The order of the low levels of He₂H₂⁴⁺ (R × 2R rectangle, R = 1.5 bohr)

Two electrons move in the continuum around fixed nuclei: He(1), H(1), H(2) and He(2) go round a rectangle, whose side He(1)–H(1) is R and whose side H(1)–H(2) is 2R, where R = 1.5. In atomic units Ĥ = h₁ + h₂ + 1/r₁₂, with h = −∇²/2 − 2/r_He(1) − 1/r_H(1) − 1/r_H(2) − 2/r_He(2). Energies omit the nuclear repulsion, 2·2/1.5 + 1/3 + 4/3 + 2·2/3.354 ≈ 5.526. The point group is C2v, with He(1) at (0, −1.50, −0.50), H(1) at (0, −1.50, 1.00), H(2) at (0, 1.50, 1.00) and He(2) at (0, 1.50, −0.50). Levels are numbered 1¹A₁, 2¹A₁, … in each sector. How much of their order can be proved?

Bounds are rounded outwards (lower ones down, upper ones up). Gaps come from the printed numbers.

The states of h below −1.05 are counted by the eigenvalues above 1 of its Birman–Schwinger kernel. Expanding that in 1540 Sturmians, with a bound on the rest, shows that eigenvalue number 21 is at most 0.964, so there are only 20: 8×a₁ + 6×b₂ + 4×b₁ + 2×a₂. Gaussian orbitals |i⟩ approximate those, and a₂ + a₁ + b₂ + b₁ more allow for correlation. Bounds on their residuals prove h ≥ Σ eᵢ|i⟩⟨i| − 1.05(1 − P), where P projects on all 24. These are the main ones used below, with their radius about the centre of charge, their mean inverse distance from each kind of centre (which shows where they sit) and their e:

orbital | √⟨r²⟩ | ⟨1/r_He(1)⟩ | ⟨1/r_H(1)⟩ | e
1a₁ | 1.68 | 1.11 | 0.53 | −3.718
1b₂ | 1.75 | 1.17 | 0.53 | −3.631
2a₁ | 1.90 | 0.59 | 0.72 | −2.443
2b₂ | 2.14 | 0.56 | 0.82 | −2.218
3a₁ | 1.9 | 0.60 | 0.50 | −2.107
1b₁ | 2.1 | 0.49 | 0.44 | −2.003
4a₁ | 2.9 | 0.46 | 0.36 | −1.673

Without repulsion a configuration has its bare energy, the sum of its e. A state with an electron outside P is only known to lie above −3.718 − 1.05 = −4.768, a ceiling on every bound from these orbitals. Bazley's projection restores part of the repulsion: by Cauchy–Schwarz, 1/r₁₂ is at least the operator that is (Q r₁₂ Q)⁻¹ on a set Q of configurations and 0 elsewhere, so that replacement lowers every level. Here Q holds all 576 products, and the true Ĥ in the same space gives upper bounds (84 s). Each gap is relative to the level's distance below the one-electron ion at −3.716.

level | leading configuration (uncertified) | its bare energy | lower | upper | gap
1¹A₁ | (1a₁)² 61% | −3.718 − 3.718 = −7.436 | −7.018 | −7.010 | 0.24%
1³B₂ | 1a₁ 1b₂ over 99% | −3.718 − 3.631 = −7.349 | −7.007 | −7.000 | 0.21%
1¹B₂ | 1a₁ 1b₂ 91% | −3.718 − 3.631 = −7.349 | −6.382 | −6.255 | 5.0%
2¹A₁ | (1b₂)² 55% | −3.631 − 3.631 = −7.262 | −6.368 | −6.244 | 4.9%
1³A₁ | 1a₁ 2a₁ 86% | −3.718 − 2.443 = −6.161 | −5.763 | −5.750 | 0.64%
3¹A₁ | 1a₁ 2a₁ 69% | −3.718 − 2.443 = −6.161 | −5.719 | −5.696 | 1.2%
2¹B₂ | 1b₂ 2a₁ 57% | −3.631 − 2.443 = −6.074 | −5.698 | −5.686 | 0.61%
2³B₂ | 1b₂ 2a₁ 73% | −3.631 − 2.443 = −6.074 | −5.694 | −5.683 | 0.56%
3³B₂ | 1a₁ 2b₂ 69% | −3.718 − 2.218 = −5.936 | −5.459 | −5.423 | 2.1%
2³A₁ | 1b₂ 2b₂ 53% | −3.631 − 2.218 = −5.849 | −5.420 | −5.392 | 1.7%
3³A₁ | 1a₁ 3a₁ 62% | −3.718 − 2.107 = −5.825 | −5.340 | −5.311 | 1.8%
3¹B₂ | 1a₁ 2b₂ 47% | −3.718 − 2.218 = −5.936 | −5.331 | −5.216 | 7.7%
1³B₁ | 1a₁ 1b₁ 92% | −3.718 − 2.003 = −5.721 | −5.318 | −5.307 | 0.69%
4¹A₁ | 1a₁ 3a₁ 82% | −3.718 − 2.107 = −5.825 | −5.310 | −5.238 | 4.7%
1¹B₁ | 1a₁ 1b₁ 87% | −3.718 − 2.003 = −5.721 | −5.288 | −5.274 | 0.90%
4³B₂ | 1b₂ 3a₁ 92% | −3.631 − 2.107 = −5.738 | −5.268 | −5.245 | 1.5%
5¹A₁ | 1b₂ 2b₂ 63% | −3.631 − 2.218 = −5.849 | −5.268 | −5.184 | 5.7%
1¹A₂ | 1b₂ 1b₁ 77% | −3.631 − 2.003 = −5.634 | −5.245 | −5.235 | 0.66%
1³A₂ | 1b₂ 1b₁ 84% | −3.631 − 2.003 = −5.634 | −5.239 | −5.229 | 0.66%
4¹B₂ | 1b₂ 3a₁ 81% | −3.631 − 2.107 = −5.738 | −5.229 | −5.185 | 3.0%
4³A₁ | 1a₁ 4a₁ 83% | −3.718 − 1.673 = −5.391 | −5.058 | −5.045 | 0.98%

The same calculation puts every other level at −5.043 or above, so exactly 11·1 + 10·3 = 41 states lie lower, counting each level's spin and spatial degeneracy. The proved order is 1¹A₁ < 1³B₂ < {1¹B₂, 2¹A₁} < 1³A₁ < {3¹A₁, 2¹B₂, 2³B₂} < 3³B₂ < 2³A₁ < {3³A₁, 3¹B₂, 1³B₁, 4¹A₁, 1¹B₁, 4³B₂, 5¹A₁, 1¹A₂, 1³A₂, 4¹B₂} < 4³A₁, with chains of overlapping enclosures in braces. Within braces, 3¹A₁ lies below 2³B₂; 3³A₁ lies below 4¹A₁ and 1¹B₁; 1³B₁ lies below 1¹B₁; 4¹A₁ and 1¹A₂ lie below 4¹B₂; 1¹B₁ lies below 4³B₂, 5¹A₁ and 1¹A₂; 4³B₂ lies below 1³A₂ and 4¹B₂. Repulsion puts 1¹B₁ below 5¹A₁, although 1a₁ 1b₁ starts 0.128 above 1b₂ 2b₂.

Separate Temple–Lehmann bounds with correlated Gaussians narrow 1¹A₁ to [−7.0108626, −7.0108373], 1³B₂ to [−7.00093456, −7.00092762], 1¹B₂ to [−6.2784633, −6.2783830], 2¹A₁ to [−6.26642, −6.26624] and 3¹A₁ to [−5.70138, −5.70088]. That sharpens the order to 1¹A₁ < 1³B₂ < 1¹B₂ < 2¹A₁ < 1³A₁ < 3¹A₁ < {2¹B₂, 2³B₂} < 3³B₂ < 2³A₁ < {3³A₁, 3¹B₂, 1³B₁, 4¹A₁, 1¹B₁, 4³B₂, 5¹A₁, 1¹A₂, 1³A₂, 4¹B₂} < 4³A₁. Within braces, 3³A₁ lies below 4¹A₁ and 1¹B₁; 1³B₁ lies below 1¹B₁; 4¹A₁ and 1¹A₂ lie below 4¹B₂; 1¹B₁ lies below 4³B₂, 5¹A₁ and 1¹A₂; 4³B₂ lies below 1³A₂ and 4¹B₂.

Where one configuration makes up at least half of both a triplet and a singlet of the same symmetry, the best of these enclosures test Hund's rule. The means are those of the pure configuration in each spin:

configuration | levels | ⟨r₁₂⟩ | ⟨1/r₁₂⟩ | singlet − triplet | lower level
1a₁ 1b₂ | 1³B₂, 1¹B₂ | 3.04, 1.12 | 0.349, 1.22 | [0.72246432, 0.72255156] | triplet
1a₁ 2a₁ | 1³A₁, 3¹A₁ | 2.54, 2.31 | 0.464, 0.606 | [0.04862, 0.06212] | triplet
1b₂ 2a₁ | 2³B₂, 2¹B₂ | 2.52, 2.42 | 0.468, 0.591 | [−0.015, 0.008] | undecided
1b₂ 2b₂ | 2³A₁, 5¹A₁ | 2.72, 2.50 | 0.454, 0.585 | [0.124, 0.236] | triplet
1a₁ 3a₁ | 3³A₁, 4¹A₁ | 2.32, 2.19 | 0.510, 0.641 | [0.001, 0.102] | triplet
1a₁ 1b₁ | 1³B₁, 1¹B₁ | 2.58, 2.41 | 0.456, 0.530 | [0.019, 0.044] | triplet
1b₂ 3a₁ | 4³B₂, 4¹B₂ | 2.41, 2.18 | 0.513, 0.615 | [0.016, 0.083] | triplet
1b₂ 1b₁ | 1³A₂, 1¹A₂ | 2.55, 2.52 | 0.462, 0.508 | [−0.016, 0.004] | undecided